A lower bound on the ¹P° energy of Ge²⁴⁺ from three moments of the distance between electrons

In Ge²⁴⁺, N = 8 electrons move around a fixed nucleus of charge Z = 32. In atomic units their nonrelativistic Hamiltonian is H = Σ h_i + Σ 1/r_ij, with h = −½∇² − Z/r and the second sum over the 28 pairs. We bound E, the lowest energy with total spin S = 0, orbital angular momentum L = 1 and odd parity, in the continuum and not just in a basis set. H conserves those and the z components of S and L, so we fix them all. States and levels of H always mean those of this sector. Working is shown rounded, but the final bounds have been verified in interval arithmetic from the exact integrals. Bounds on E are rounded outwards, and the windows between them come from the printed numbers. Some other working uses unrounded values, so its last digits may not match, and a number printed as zero may only be small.

Shells and pairs
The levels of h are −Z²/2n², which is −512 for the K shell (1s) and −128 for the L shell (2s and 2p). Call everything orthogonal to them external, or X. There h ≥ −Z²/18 = −56.9. The lowest occupation of the shells is K²L⁶, with a one-electron energy of −(7/4)Z² = −1792. Its only ¹P° term comes from the configuration 1s² 2s 2p⁵.

The mean of any function of r₁₂ in a pair state is a combination of the direct and exchange radial integrals F^k and G^k of its k-th Legendre component. For Z = 1 these are:
integral | r₁₂ | 1/r₁₂ | 1/r₁₂²
F⁰(1s,1s) | 35/16 | 5/8 | 2/3
F⁰(1s,2s) | 1007/162 | 17/81 | 0.09007
G⁰(1s,2s) | −896/19683 | 16/729 | 512/10935
F⁰(1s,2p) | 2549/486 | 59/243 | 0.08833
G¹(1s,2p) | −896/2187 | 112/2187 | 256/3645
F⁰(2s,2s) | 2167/256 | 77/512 | 4/105
F⁰(2s,2p) | 2001/256 | 83/512 | 17/420
G¹(2s,2p) | −837/256 | 45/512 | 3/56
F⁰(2p,2p) | 1815/256 | 93/512 | 11/210
F²(2p,2p) | −165/256 | 45/512 | 2/21

They scale as 1/Z, Z and Z². Here are the pair states at Z = 32, with the mean number of pairs that the ¹P° term has in each.
pair | number | integrals | ⟨r₁₂⟩ | ⟨1/r₁₂⟩ | ⟨1/r₁₂²⟩
1s² ¹S | 1 | F⁰ | 0.06836 | 20.00 | 682.7
1s2s ¹S | 1/2 | F⁰ + G⁰ | 0.1928 | 7.418 | 140.2
1s2s ³S | 3/2 | F⁰ − G⁰ | 0.1957 | 6.014 | 44.28
1s2p ¹P° | 5/2 | F⁰ + (1/3)G¹ | 0.1596 | 8.316 | 114.4
1s2p ³P° | 15/2 | F⁰ − (1/3)G¹ | 0.1682 | 7.223 | 66.48
2s² ¹S | 0 | F⁰ | 0.2645 | 4.812 | 39.01
2s2p ¹P° | 2 | F⁰ + (1/3)G¹ | 0.2102 | 6.125 | 59.73
2s2p ³P° | 3 | F⁰ − (1/3)G¹ | 0.2783 | 4.250 | 23.16
2p² ¹S | 2/3 | F⁰ + (2/5)F² | 0.2135 | 6.938 | 92.65
2p² ³P | 6 | F⁰ − (1/5)F² | 0.2256 | 5.250 | 34.13
2p² ¹D | 10/3 | F⁰ + (1/25)F² | 0.2208 | 5.925 | 57.54
The pairs 2s² ¹S and 2p² ¹S have the same symmetry. The element between them, −G¹(2s,2p)/√3, is 0.05899 for r₁₂ and −1.624 for 1/r₁₂.

The upper bound
Summed over the pairs, the repulsion is 20.00 + (1/2)·7.418 + (3/2)·6.014 + (5/2)·8.316 + (15/2)·7.223 + 2·6.125 + 3·4.250 + (2/3)·6.938 + 6·5.250 + (10/3)·5.925 = 188.6, so the hydrogenic state has the energy −1603.4. With Z − q in place of Z in its orbitals, it has −(7/4)(Z² − q²) + 5.893(Z − q). That is least at q = 1.68, and gives E ≤ −1608.3. Hydrogenic orbitals with the separate charges 31.6 for 1s, 30 for 2s and 28.7 for 2p, made orthogonal in order of n, give E ≤ −1611.4.

A first lower bound
Bazley's inequality says that 1/r₁₂ ≥ Π(Π r₁₂ Π)⁻¹Π for any projector Π on pair states. For each pair we may choose Π according to where the other electrons are, since that commutes with everything that acts on the pair. Take Π to project on the KK, KL or LL pair states, whichever makes the number of K electrons 2. The resulting Hamiltonian conserves the occupation of the shells. With two K electrons, each pair within the K and L shells keeps a repulsion of 1/⟨r₁₂⟩. The exception is 2s² ¹S with 2p² ¹S, whose 2 × 2 matrix has to be inverted. That gives them 4.029 and 4.991, with −1.113 between them. All other pairs keep nothing.

In K²L⁶ the repulsion kept is 14.63 + (1/2)·5.186 + (3/2)·5.111 + (5/2)·6.264 + (15/2)·5.946 + 2·4.757 + 3·3.593 + (2/3)·4.991 + 6·4.433 + (10/3)·4.530 = 150.5, which gives an energy of −1641.5. In K²L⁵X, the K and L electrons must have spin 1/2. Of such terms, 1s² 2s² 2p³ ²D° keeps the least repulsion, 14.63 + 5.186 + 3·5.111 + (3/2)·6.264 + (9/2)·5.946 + 4.029 + (3/2)·4.757 + (9/2)·3.593 + (3/2)·4.433 + (3/2)·4.530 = 112.1. In the same way, each other occupation that occurs in the sector has a floor under its energy.
occupation | one-electron energy ≥ | lowest term | repulsion kept | floor
K²L⁵X | −1720.9 | 1s² 2s² 2p³ ²D° | 112.1 | −1608.8
K²L⁴X² | −1649.8 | 1s² 2s² 2p² with 1s² 2p⁴ ³P | 83.2 | −1566.6
KL⁷ | −1408.0 | – | 0 | −1408.0
KL⁶X | −1336.9 | – | 0 | −1336.9
KL⁵X² | −1265.8 | – | 0 | −1265.8
L⁷X | −952.9 | – | 0 | −952.9
L⁶X² | −881.8 | – | 0 | −881.8
Of the remaining occupations that symmetry doesn't rule out, K²L³X³ has the lowest floor, −1519.8.
Every floor is higher, so E ≥ −1641.6.

Spending the spare energy
The other occupations have energy to spare, and we can trade it for more repulsion in the lowest one. Write V = 1/r₁₂, W = Π(Π r₁₂ Π)⁻¹Π and Q = 1 − Π. Bazley's inequality loses Δ = ΠVΠ − W. For any operator Y, expanding (1 − r₁₂Y)†V(1 − r₁₂Y) ≥ 0 gives V ≥ Y + Y† − Y†r₁₂Y. With Y = (1 − τ)W + τVΠ, that is V ≥ ΠVΠ − (1 − τ)²Δ + τ(QVΠ + ΠVQ). The last term takes the pair out of Π, and we remove it by completing a square with any κ > 0:
V ≥ ΠVΠ − (1 − τ)²Δ − τ²σ²/κ − κQ, where σ² = ΠV²Π − (ΠVΠ)².
The best τ is Δκ/(Δκ + σ²), which recovers τΔ. In return, a pair that is outside Π now attracts with strength κ. We use this only where the other electrons' shells are those of K²L⁶ less a pair in Π, with its own κ and τ for KK, KL and LL pairs, and keep Bazley's inequality elsewhere.

For example, 1s2p ³P° has Δ = 7.223 − 1/0.1682 = 1.28 and σ² = 66.48 − 7.223² = 14.3. For small κ a class of pairs recovers about κΔ²/σ². Summed over the pairs:
pairs | Δ | σ² | Δ²/σ²
KK | 5.37 | 283 | 0.10
KL | 17.2 | 275 | 1.1
LL | 15.6 | 202 | 1.2

Each other occupation pays for every pair whose removal leaves the same shells as removing a pair from K²L⁶. Its spare energy, the height of its floor above −1641.5, has to cover both that payment and the gain in the bound.
occupation | spare energy | payment
K²L⁵X | 32.7 | 2κ_KL + 5κ_LL
K²L⁴X² | 74.9 | κ_LL
KL⁷ | 233.5 | 7κ_KK + 21κ_KL
KL⁶X | 304.6 | κ_KK + 6κ_KL
KL⁵X² | 375.8 | κ_KL
L⁷X | 688.6 | 7κ_KK
L⁶X² | 759.8 | κ_KK

The occupation with the least to spare for each payment is K²L⁵X. A unit of its spare energy buys at first 1.1/2 = 0.54 from KL pairs or 1.2/5 = 0.24 from LL pairs. It pays nothing for KK pairs, so only the other occupations limit κ_KK. We optimize the prices in several forms, to two digits, and note which occupation has the least left over.
form | κ_KK | κ_KL | κ_LL | least left over | gain
all equal | 3.6 | 3.6 | 3.6 | K²L⁵X | 6.9
only KK pairs | 33 | 0 | 0 | KL⁷ | 2.1
only KK and KL pairs | 0 | 10 | 0 | K²L⁵X | 6.6
only KK and LL pairs | 32 | 0 | 5.2 | K²L⁵X | 6.5
all free | 12 | 6.4 | 2.3 | K²L⁵X | 8.2

The proof
KK pairs: σ²/κ is 283/12 = 23.6, so take τ = 0.19 ≈ 5.37/(5.37 + 23.6). The loss is 0.81²·5.37 + 0.19²·23.6 = 4.37.
KL pairs: σ²/κ is 275/6.4 = 43.0, so take τ = 0.29 ≈ 17.2/(17.2 + 43.0). The loss is 0.71²·17.2 + 0.29²·43.0 = 12.3.
LL pairs: σ²/κ is 202/2.3 = 87.8, so take τ = 0.15 ≈ 15.6/(15.6 + 87.8). The loss is 0.85²·15.6 + 0.15²·87.8 = 13.2.
So K²L⁶ keeps a repulsion of 188.6 − 29.9 = 158.7, for an energy of −1633.3. After paying, the lowest other floors are −1608.8 − 2·6.4 − 5·2.3 = −1633.1 for K²L⁵X, −1408.0 − 7·12 − 21·6.4 = −1626.4 for KL⁷ and −1566.6 − 2.3 = −1568.9 for K²L⁴X².

Result
−1633.3 ≤ E ≤ −1611.4. The window of 21.9 is 12% of the hydrogenic state's repulsion, where Bazley's inequality alone left 30.2.